Temple and Schur bounds for V₆ as an octahedron

All 6 sites are V⁴⁺ (s = 1/2). H = Σ J Sᵢ·Sⱼ over 12 bonds (model values, cm⁻¹):
J = 45 on 2–5
J = 40 on 1–2, 1–3, 1–5, 2–3, 2–6, 3–4, 3–6, 4–5, 4–6, 5–6
J = 35 on 1–4
Bound E(S), the lowest energy of total spin S, and find the ground state's spin.

Bounds are rounded outwards (lower ones down, upper ones up), and the terms of Schur's sum are rounded up. Errors and differences come from the printed numbers.

With S(…) summing spins, H is H₀ = 40 S(1,6)·S(3,5) + 40 S(1,3,5,6)·S(2,4) plus V = −5 S₁·S₄ + 5 S₂·S₅. If S(1,6), S(3,5), S(1,3,5,6) and S(2,4) have spins a, b, c and d, H₀ has Kambe's levels ε = −20 a(a+1) − 20 b(b+1) − 20 d(d+1) + 20 S(S+1). Piece by piece,
  −5 S₁·S₄ ≥ −5×(1/2)×(1/2) = −1.25
  5 S₂·S₅ ≥ −5×(1/2)×(1/2 + 1) = −3.75
So V ≥ −1.25 − 3.75 = −5.

By Weyl, a sector's nth level is at least its nth ε − 5; ρ is this bound for n = 2. Its first Kambe state has ⟨H⟩ = η ≥ E, where each bond of V adds J × projection factors × the dot product of the groups it joins. V's squared elements w to other states follow from 6j symbols, and only nonzero ones are listed. Temple gives E ≥ η − Σw/(ρ − η) if η < ρ. The Schur complement gives E ≥ L if L < ρ and Σ w/(ε − 5 − L) ≤ η − L.

S = 0, 5 multiplets: (a, b, c, d) = (1, 1, 1, 1) at ε = −120, (1, 1, 0, 0) at −80, (0, 1, 1, 1) at −80, (1, 0, 1, 1) at −80, …
  η = −120 − 5×(1/4)×(1/2)×(−2) + 5×(1/2)×(1/4)×(−2) = −120, and ρ = −85.
  To (0, 1, 1, 1) at −80: w = 5²×1/8 = 3.125
  To (1, 0, 1, 1) at −80: w = 5²×1/8 = 3.125
  Temple: E ≥ −120 − 6.25/35 ≥ −120.179.
  Schur: L = −120.178 works, as 3.125/35.178 + 3.125/35.178 ≤ 0.0889 + 0.0889 = 0.1778 ≤ 0.178.

S = 1, 9 multiplets: (a, b, c, d) = (1, 1, 0, 1) at ε = −80, (1, 1, 1, 1) at −80, (1, 1, 2, 1) at −80, (0, 1, 1, 1) at −40, …
  η = −80 + 0 + 0 = −80. The lowest ε is degenerate, so Weyl's E ≥ −85 stands.

Diagonalization certifies −120.156857 ≤ E(0) ≤ −120.156856. Errors from that upper end, relative to η − E ≈ −120 + 120.156856 = 0.156856, with Schur and Ritz keeping the lowest Kambe states exactly:
  Weyl: ≥ −125 (3088%)
  Temple: ≥ −120.179 (14%)
  1 state: ≥ −120.178 (13%), ≤ −120 (100%)
  4 states: ≥ −120.156870 (<0.01%), ≤ −120.15655 (0.20%)
With the true second level, about −83.03, in place of ρ, Temple's formula would give −120 − 6.25/36.97 ≈ −120.169, an error of 7.7%.

For other spins Weyl gives E(2) ≥ −5 from (1, 1, 1, 1), E(3) ≥ 115 from (1, 1, 2, 1). So S = 0 is lowest, by between −85 + 120.156856 = 35.156856 and −80 + 120.156857 = 40.156857 cm⁻¹.